Casimir inequalities for a spin-(½, ½, 5/2, 1) Heisenberg strip with four sites, one square, four pentagons and one pendant spin per cell

Each cell n ∈ ℤ has spins aₙ, bₙ, cₙ and dₙ of lengths ½, ½, 5/2 and 1 (ħ = 1), and

H = Σₙ [aₙ·bₙ + 2 (aₙ·dₙ + bₙ·cₙ + bₙ·aₙ₊₁ + dₙ·bₙ₊₁ + dₙ·dₙ₊₁)].

Bound the ground-state energy per cell, e, in exact rationals by adding angular momenta.

Bounds and percentage ranges are rounded outwards (lower ends down, upper ends up), but a fraction's decimal after ≈ is rounded to the nearest. The gap and percentages come from the printed bounds.

Averaged over n, let x = ⟨aₙ·bₙ⟩, y = ⟨aₙ·dₙ⟩, z = ⟨bₙ·cₙ⟩, u = ⟨bₙ·aₙ₊₁⟩, v = ⟨dₙ·bₙ₊₁⟩ and w = ⟨dₙ·dₙ₊₁⟩, so that e = x + 2y + 2z + 2u + 2v + 2w. A block here is two groups of spins, with one coupling inside each and one between them. The pairs in a group of total length A add up to [A(A + 1) − Σs(s + 1)]/2, and groups of lengths A ≥ B have a scalar product in [−B(A + 1), AB]. A block's lowest level is a linear inequality on the means, and a linear program combines these.

Single bonds give x ≥ −3/4, y ≥ −1, z ≥ −7/4, u ≥ −3/4, v ≥ −1 and w ≥ −2, so e ≥ −3/4 − 2 − 7/2 − 3/2 − 2 − 4 = −55/4 = −13.75.

Blocks of three spins:
- b₁·(a₁ + c₁) ≥ −½×(3 + 1), so x + z ≥ −2 (the last optimum had −5/2).
- b₂·(d₁ + a₂) ≥ −½×(3/2 + 1), so x + v ≥ −5/4 (was −7/4).
- a₂·(b₁ + d₂) ≥ −½×(3/2 + 1), so y + u ≥ −5/4 (was −7/4).
- b₂·(d₁ + c₂) ≥ −½×(7/2 + 1), so z + v ≥ −9/4 (was −11/4).
- d₂·(d₁ + d₃) ≥ −1×(2 + 1), so w ≥ −3/2 (was −2).
Then e = (1/2)(x + z) + (1/2)(x + v) + 2(y + u) + (3/2)(z + v) + 2w ≥ −1 − 5/8 − 5/2 − 27/8 − 3 = −21/2 = −10.5. An optimal point is x = −1/2, y = −3/4, z = −3/2, u = −1/2, v = −3/4, w = −3/2.

Blocks of four spins:
- a₂·(b₁ + b₂ + d₂) ≥ −½×(2 + 1), so x + y + u ≥ −3/2 (was −7/4).
- d₂·(d₁ + a₂ + d₃) ≥ −1×(5/2 + 1), so y + 2w ≥ −7/2 (was −15/4).
- b₂·(d₁ + c₂ + a₃) ≥ −½×(4 + 1), so z + u + v ≥ −5/2 (was −11/4).
Then e = (x + y + u) + (y + 2w) + (z + u + v) + (z + v) ≥ −3/2 − 7/2 − 5/2 − 9/4 = −39/4 = −9.75. An optimal point is x = −1/4, y = −1, z = −3/2, u = −1/4, v = −3/4, w = −5/4. Such blocks of five or six gain nothing in x, y, z, u, v and w alone.

Bring in the uncoupled p = ⟨dₙ·aₙ₊₁⟩ and q = ⟨bₙ·dₙ⟩, which must cancel in the end:
- With d₁ + b₂ + d₂ of length ½, 3/2 or 5/2, 3 a₂·(d₁ + b₂ + d₂) + d₁·b₂ + d₁·d₂ + b₂·d₂ is at least −9/4 − 2 = −17/4, −15/4 − 1/2 = −17/4 or −21/4 + 2 = −13/4, so 3x + 3y + v + w + 3p + q ≥ −17/4.
- With b₁ + d₁ of length ½ or 3/2, 3 a₁·(b₁ + d₁) + b₁·d₁ is at least −9/4 − 1 = −13/4 or −15/4 + 1/2 = −13/4, so 3x + 3y + q ≥ −13/4.
- (d₁ + a₂ + d₂)² ≥ 3/4 (spin ½ or more) puts its three pairs' sum at or above (3/4 − 2×2 − 3/4)/2, so y + w + p ≥ −2.
- With b₁ + a₂ of length 0 or 1, −d₁·(b₁ + a₂) + b₁·a₂ is at least 0 − 3/4 = −3/4 or −1 + 1/4 = −3/4, so u − p − q ≥ −3/4.
Then e = (1/12)(3x + 3y + v + w + 3p + q) + (1/4)(3x + 3y + q) + (11/12)(y + 2w) + (1/12)(y + w + p) + (1/12)z + (5/3)(z + u + v) + (1/4)(z + v) + (1/3)(u − p − q) ≥ −17/48 − 13/16 − 77/24 − 1/6 − 7/48 − 25/6 − 9/16 − 1/4 = −29/3 ≈ −9.6667. An optimal point is x = −1/6, y = −1, z = −7/4, u = −1/4, v = −1/2, w = −5/4, p = 1/4, q = 1/4.

Bring in the uncoupled r = ⟨aₙ·dₙ₊₁⟩ and t = ⟨dₙ·dₙ₊₂⟩, which must cancel in the end:
- With d₁ + a₂ + d₃ of length ½, 3/2 or 5/2, 5 d₂·(d₁ + a₂ + d₃) + 2 (d₁·a₂ + d₁·d₃ + a₂·d₃) is at least −5 − 4 = −9, −25/2 − 1 = −27/2 or −35/2 + 4 = −27/2, so 5y + 10w + 2p + 2r + 2t ≥ −27/2.
- With d₁ + a₂ of length ½ or 3/2, −3 d₃·(d₁ + a₂) + 2 d₁·a₂ is at least −3/2 − 2 = −7/2 or −9/2 + 1 = −7/2, so 2p − 3r − 3t ≥ −7/2.
Then e = (1/3)(3x + 3y + q) + (1/2)(y + 2w) + (1/10)(5y + 10w + 2p + 2r + 2t) + (5/3)(z + u + v) + (1/3)(z + v) + (1/3)(u − p − q) + (1/15)(2p − 3r − 3t) ≥ −13/12 − 7/4 − 27/20 − 25/6 − 3/4 − 1/4 − 7/30 = −115/12 ≈ −9.5833. An optimal point is x = −1/4, y = −5/6, z = −7/4, u = −1/4, v = −1/2, w = −4/3, p = 1/2, q = 0, r = 1/2, t = 1.

All two-group blocks of up to six among nine consecutive spins (ordered a₁, b₁, c₁, d₁, a₂, …), with 32 unknowns, give e ≥ −8.9622 from 20 inequalities, a separate certificate that is not printed. The uncoupled p, q, r and t were picked with hindsight, by trying subsets of the means in this program's certificate.

From above, take products of blocks in which two groups at full length are coupled to their least total spin. The projection theorem gives the moments, and a bond between blocks has their product. Periods of 1 and 2 cells were searched.
- Single spins, repeated every two cells: point a₁, c₁, b₂, d₂ up and b₁, d₁, a₂, c₂ down. Then x = −1/4, y = −1/2, z = −5/4, u = 1/4, v = −1/2 and w = −1, so e ≤ −25/4 = −6.25.
- Pairs, repeated every two cells: couple c₁ with b₁ to total spin 2, pointing up, so that ⟨b₁·c₁⟩ = −7/4, ⟨cᶻ₁⟩ = 7/3 and ⟨bᶻ₁⟩ = −1/3; likewise c₂ with b₂, pointing down; couple d₂ with a₂ to total spin ½, pointing up, so that ⟨a₂·d₂⟩ = −1, ⟨dᶻ₂⟩ = 2/3 and ⟨aᶻ₂⟩ = −1/6; point a₁ up and d₁ down. Then x = (−1/6 − 1/18)/2 = −1/9, y = (−1/2 − 1)/2 = −3/4, z = −7/4, u = (1/18 + 1/6)/2 = 1/9, v = (−1/3 − 2/9)/2 = −5/18 and w = −2/3, so e ≤ −61/9 ≈ −6.7778.
- Up to five spins, repeated every two cells: couple d₁ + c₂ (spin 7/2) with a₁ + b₂ (spin 1) to total spin 5/2, pointing up, so that, for example, ⟨a₁·d₁⟩ = −9/14, ⟨a₁·c₂⟩ = −45/28, ⟨dᶻ₁⟩ = 45/49, ⟨cᶻ₂⟩ = 225/98 and ⟨aᶻ₁⟩ = −5/14; likewise d₂ + c₃ with a₂ + b₃, pointing down. Then x = −25/196, y = −9/14, z = −45/28, u = 25/196, v = −9/14 and w = −2025/2401, so e ≤ −70541/9604 ≈ −7.3450.

Numerically, locally translation-invariant density matrices on 8 spins certify e ≥ −8.786 (2 s for the best cluster tried), and a matrix-product state of bond dimension 32 certifies e ≤ −8.164 (2 s). The gap between the rational bounds −8.9622 (from all two-group blocks) and −70541/9604 is 1.62, about 20% of |e| ≈ 8.164. By the numerical bounds, the rational lower bound's own error is 10 to 50% of that gap.

The matrix-product state has x = −0.184, y = −0.788, z = −1.671, u = 0.079, v = −0.475, w = −1.135, p = 0.406, q = 0.332, r = 0.414 and t = 0.690 (uncertified). Its excess over −115/12, which includes its own error, is the sum of each inequality's slack times its multiplier:

inequality | slack | multiplier | product
3x + 3y + q ≥ −13/4 | 0.666 | 1/3 | 0.222
y + 2w ≥ −7/2 | 0.442 | 1/2 | 0.221
5y + 10w + 2p + 2r + 2t ≥ −27/2 | 1.230 | 1/10 | 0.123
z + u + v ≥ −5/2 | 0.433 | 5/3 | 0.722
z + v ≥ −9/4 | 0.104 | 1/3 | 0.035
u − p − q ≥ −3/4 | 0.091 | 1/3 | 0.030
2p − 3r − 3t ≥ −7/2 | 1.000 | 1/15 | 0.067

These products, from the rounded means, add up to 1.420.

With coupling J on the y, z, u, v and w bonds, e = x + Jy + Jz + Ju + Jv + Jw. Keep to coupled pairs. Other blocks then matter too:
- b₂·(d₁ + a₂ + c₂) ≥ −½×(4 + 1), so x + z + v ≥ −5/2.
- b₁·(a₁ + c₁ + a₂) ≥ −½×(7/2 + 1), so x + z + u ≥ −9/4.
- d₂·(d₁ + b₃ + d₃) ≥ −1×(5/2 + 1), so v + 2w ≥ −7/2.
- b₂·(d₁ + a₂ + c₂ + a₃) ≥ −½×(9/2 + 1), so x + z + u + v ≥ −11/4.

J | optimal x, y, z, u, v, w | e ≥
0 to 2/3 | −3/4, −1/2, −5/4, −1/4, −1/2, −3/2 | −3/4 − 4J
2/3 to 4 | −1/4, −1, −7/4, −1/4, −1/2, −5/4 | −1/4 − (19/4)J